The Hartree–Fock weight in 8-oxoguanine, from energy moments

8-Oxoguanine, C₅H₅N₅O₂, has the SMILES Nc1nc2[nH]c(=O)[nH]c2c(=O)[nH]1, whose order numbers its heavy atoms. It is held planar, with these (y, z) in Å: N1 (1.11, 2.90), C2 (0.54, 1.66), N3 (1.32, 0.60), C4 (0.64, −0.57), N5 (1.20, −1.83), C6 (0.20, −2.83), O7 (0.37, −4.03), N8 (−0.99, −2.11), C9 (−0.73, −0.74), C10 (−1.61, 0.38), O11 (−2.83, 0.44), N12 (−0.83, 1.59), H on N1 (2.12, 2.95), H on N1 (0.58, 3.75). The other hydrogens lie on the outer bisectors, with N–H = 1.01 Å. Ĥ is the Coulomb Hamiltonian of 8 of its 16 valence π electrons (78 electrons in all are frozen) in 8 orbitals: π₅² π₆² π₇² π₈² of Hartree–Fock (RHF) in 6-31G, and the 4 virtual π combinations closest to the STO-3G space. Its rounded integrals define a finite-basis problem, not the continuum one. Energies are in mEh, with totals counted from E(RHF) = −613.996 Eh. The Fock levels are π₅ −475 (43% on N8), π₆ −451 (34% on N1), π₇ −413 (33% on N3), π₈ −298 (30% on C9), π₉ 162 (31% on C4), π₁₀ 206 (34% on C2), π₁₁ 281 (51% on C6) and π₁₂ 387 (24% on C9). Percentages are uncertified weights of orbitals on atoms and, below, of vectors in excitations i → a of the RHF determinant (only the largest are listed).

ψ is the lowest of 1764 ¹A′ states (in Cs), with energy E₀. Bound w = |⟨Φ|ψ⟩|², for the RHF determinant Φ, from its Lanczos coefficients a_k (diagonal) and b_k, which encode its energy moments, and a sharp floor under the second level. Bounds are rounded outwards. Widths are taken from the printed bounds; other table entries, intermediate steps and diagnostics use unrounded values.

As exceptions, (V/D)², the share of the variance and the share of the slack come from the printed numbers.

The second ¹A′ level (79% π₈ → π₉), rounded down, is β = 221. A verified Cholesky factorization of Ĥ − β plus a rank-one term proves that only ψ lies below it (this step needs the whole matrix, and is not timed below). So w is Φ's whole weight below 221. These are the heaviest excitations in ψ, each with the norm V and mean energy D of its part of ĤΦ, and the first-order weight (V/D)² (all uncertified):
excitation | coupling V | energy D | (V/D)² | weight in ψ
π₈² → π₉² | 47 | 584 | 0.0065 | 0.0046
π₈² → π₁₀² | 36 | 752 | 0.0023 | 0.0026
π₆ π₈ → π₉ π₁₀ | 27 | 770 | 0.0012 | 0.0018
π₇ π₈ → π₉ π₁₀ | 32 | 733 | 0.0019 | 0.0018
π₇ π₈ → π₁₀² | 27 | 834 | 0.0010 | 0.0016

Their V² make up 19% of the variance, b₁² = 176.81². With a₁ = 0, Cantelli's inequality gives w ≥ 221²/(221² + 176.81²) ≈ 0.609. Next, a₂ = 951.60, so the Ritz values are 475.8 ∓ √(475.8² + 176.81²) = −31.79 and 983.39. As E₀ is below the first, averaging (Ĥ − 983.39)² in Φ gives w ≤ (176.81² + 983.39²)/1015.18² ≈ 0.969 (Gauss). For the other side, the pivots of the Lanczos matrix minus β start from d₁ = −221, with d₂ = 951.60 − 221 + 176.81²/221 = 872.1. Closing the chain with a* = β + b₂²/d₂ = 221 + 337.53²/872.1 = 351.6 makes β an eigenvalue, with the levels −44.2, 221 and 1126.4 (Gauss–Radau) and the lowest eigenvector (1, −0.2498, 0.2130). No spectrum with these moments has less weight below β (Chebyshev–Markov–Stieltjes), so w ≥ 1/(1 + 0.2498² + 0.2130²) ≈ 0.902.

Repeating this for 9 steps (13 ms to find a_k and b_k), the lowest levels also enclose E₀ (Lehmann, Ritz). The last column uses the uncertified w = 0.95843:
k | a_k | b_k | d_k | a* | E₀ ≥ | E₀ ≤ | w ≥ | w ≤ | width/(1 − w)
1 | 0 | 177 | −221 | 80 | −141.5 | 0 | 0.609 | 1 | 9.4
2 | 952 | 338 | 872 | 352 | −44.2 | −31.7 | 0.902 | 0.969 | 1.6
3 | 1431 | 595 | 1079 | 549 | −36.6 | −34.4 | 0.947 | 0.962 | 0.36
4 | 1690 | 755 | 1140 | 721 | −35.39 | −34.88 | 0.9554 | 0.9597 | 0.10
5 | 1981 | 939 | 1259 | 921 | −35.15 | −34.99 | 0.9575 | 0.9590 | 0.036
6 | 2112 | 939 | 1191 | 962 | −35.083 | −35.035 | 0.95817 | 0.95871 | 0.013
7 | 1959 | 962 | 998 | 1149 | −35.068 | −35.050 | 0.95834 | 0.95858 | 0.0058
8 | 2051 | 986 | 902 | 1299 | −35.0632 | −35.0566 | 0.958403 | 0.958501 | 0.0024
9 | 2093 | 935 | 795 | 1321 | −35.0620 | −35.0595 | 0.958420 | 0.958461 | 0.00099

At k = 3, 76% of the slack is in the lower bound, whose spectrum puts 0.021 at 221. The true second level has 0.00069, and the heaviest excited levels have 0.0024 at 539 (18% π₆ π₈ → π₉²), 0.0030 at 645 (13% π₇ π₈ → π₉ π₁₀) and 0.0033 at 836 (9.3% π₅ π₇ → π₁₀ π₁₁), uncertified. Lowering β to 93 or 16 would leave w ≥ 0.916 or 0.758. Knowing E₀ = −35.06 would give Eckart's w ≥ 221/256.06 ≈ 0.863, and Gordon's w ≤ 1/(1 + (35.06/176.81)²) ≈ 0.963, and then [0.9502, 0.9593] at k = 2, [0.9570, 0.9588] at k = 3 and [0.95812, 0.95855] at k = 4.